Temple and Schur bounds for Cr₃Fe₂ as a 5-site fragment of the face-centred cubic lattice

Sites 1, 3, 4 are Cr³⁺ (s = 3/2); sites 2, 5 are Fe³⁺ (s = 5/2). H = Σ J Sᵢ·Sⱼ over 5 bonds (model values, cm⁻¹):
J = 12 on 1–3, 1–4
J = 8 on 3–4
J = −5 on 4–5
J = −4 on 2–4
Bound E(S), the lowest energy of total spin S, and find the ground state's spin.

Bounds are rounded outwards (lower ones down, upper ones up), and the squared elements w and the terms of Schur's sum are rounded up. Errors and differences come from the printed numbers.

With S(…) summing spins, H is H₀ = 8 S₃·S₄ + 12 S₁·S(3,4) plus V = −4 S₂·S₄ − 5 S₄·S₅. If S(3,4), S(1,3,4) and S(1,3,4,5) have spins a, b and c, H₀ has Kambe's levels ε = −2 a(a+1) + 6 b(b+1) − 52.5. Piece by piece,
  −4 S₂·S₄ ≥ −4×(5/2)×(3/2) = −15
  −5 S₄·S₅ ≥ −5×(3/2)×(5/2) = −18.75
So V ≥ −15 − 18.75 = −33.75.

By Weyl, a sector's nth level is at least its nth ε − 33.75; ρ is this bound for n = 2. Its first Kambe state has ⟨H⟩ = η ≥ E, where each bond of V adds J × projection factors × the dot product of the groups it joins. V's squared elements w to other states follow from 6j symbols, and only nonzero ones are listed. Temple gives E ≥ η − Σw/(ρ − η) if η < ρ. The Schur complement gives E ≥ L if L < ρ and Σ w/(ε − 33.75 − L) ≤ η − L.

S = 13/2, 20 multiplets: (a, b, c) = (3, 3/2, 4) at ε = −54, (2, 3/2, 4) at −42, (1, 3/2, 4) at −34, (0, 3/2, 4) at −30, …
  η = −54 − 4×(3/10)×10 − 5×(4/5)×(15/4) = −81, and ρ = −75.75.
  To (2, 3/2, 4) at −42: w = (−4 − 5)²×63/80 < 63.79
  To (3, 5/2, 4) at −24: w = (−4 − 2×5)²×1/2 = 98
  To (3, 5/2, 5) at −24: w = 4²×3/2 = 24
  To (2, 5/2, 4) at −12: w = (−4 − 2×5)²×1/80 = 2.45
  To (2, 5/2, 5) at −12: w = 4²×3/80 = 0.6
  Temple: E ≥ −81 − 188.84/5.25 ≥ −116.97, worse than Weyl's −87.75.
  Schur: L = −89.54 works, as 63.79/13.79 + 98/31.79 + 24/31.79 + 2.45/43.79 + 0.6/43.79 ≤ 4.626 + 3.083 + 0.755 + 0.056 + 0.014 = 8.534 ≤ 8.54. Weyl's −87.75 is better.

S = 11/2, 32 multiplets: (a, b, c) = (2, 1/2, 3) at ε = −60, (3, 3/2, 3) at −54, (3, 3/2, 4) at −54, (1, 1/2, 3) at −52, …
  η = −60 − 4×(1/6)×(15/2) − 5×(5/4) = −71.25, and ρ = −87.75.
  To (3, 3/2, 3) at −54: w = (−5×4 − 8×5)²×7/128 < 196.9
  To (3, 3/2, 4) at −54: w = 4²×273/128 = 34.125
  To (1, 1/2, 3) at −52: w = (−4 − 5)²×25/12 = 168.75
  To (2, 3/2, 3) at −42: w = (−5×4 − 8×5)²×5/128 < 140.7
  To (2, 3/2, 4) at −42: w = 4²×195/128 = 24.375
  To (1, 3/2, 3) at −34: w = (−5×4 − 8×5)²×1/96 = 37.5
  To (1, 3/2, 4) at −34: w = 4²×13/32 = 6.5
  Temple fails, as η ≥ ρ.
  Schur: L = −103.18 works, as 196.9/15.43 + 34.125/15.43 + 168.75/17.43 + 140.7/27.43 + 24.375/27.43 + 37.5/35.43 + 6.5/35.43 ≤ 12.761 + 2.212 + 9.682 + 5.13 + 0.889 + 1.059 + 0.184 = 31.917 ≤ 31.93. Weyl's −93.75 is better.

S = 1/2, 24 multiplets: (a, b, c) = (2, 1/2, 2) at ε = −60, (2, 1/2, 3) at −60, (3, 3/2, 2) at −54, (3, 3/2, 3) at −54, …
  η = −60 − 4×(−1/6)×(−7) − 5×(−7/4) = −671/12, between −55.917 and −55.916. The lowest ε is degenerate, so Weyl's E ≥ −93.75 stands.

S = 3/2, 43 multiplets: (a, b, c) = (2, 1/2, 2) at ε = −60, (2, 1/2, 3) at −60, (3, 3/2, 1) at −54, (3, 3/2, 2) at −54, …
  η = −60 − 4×(−1/6)×(−11/2) − 5×(−7/4) = −659/12, between −54.917 and −54.916. The lowest ε is degenerate, so Weyl's E ≥ −93.75 stands.

Diagonalization certifies −84.9001 ≤ E(13/2) ≤ −84.9000. Errors from that upper end, relative to η − E ≈ −81 + 84.9 = 3.9, with Schur and Ritz keeping the lowest Kambe states exactly:
  Weyl: ≥ −87.75 (73%)
  Temple: ≥ −116.97 (822%)
  1 state: ≥ −89.54 (119%), ≤ −81 (100%)
  2 states: ≥ −86.34 (37%), ≤ −83.29 (41%)
  3 states: ≥ −85.96 (27%), ≤ −83.67 (32%)
  6 states: ≥ −85.09 (4.9%), ≤ −84.69 (5.4%)
  10 states: ≥ −84.9052 (0.13%), ≤ −84.889 (0.28%)
  16 states: ≥ −84.9001 (<0.01%), ≤ −84.9000 (<0.01%)
Second-order perturbation theory, −81 − 63.79/12 − 98/30 − 24/30 − 2.45/42 − 0.6/42 ≈ −90.46, is too low by 143% of η − E.

For other spins Weyl gives E(5/2) ≥ −93.75 from (2, 1/2, 2), E(7/2) ≥ −93.75 from (2, 1/2, 2), E(9/2) ≥ −93.75 from (2, 1/2, 2), E(15/2) ≥ −57.75 from (3, 5/2, 5), and no less for the rest. That leaves S = 1/2, 3/2, 5/2, 7/2, 9/2, 11/2 and 13/2 open. With every sector diagonalized, E(11/2) ≤ −88.144 and any other spin has E ≥ −84.9001, so 11/2 is lowest, by at least 3.2439 cm⁻¹.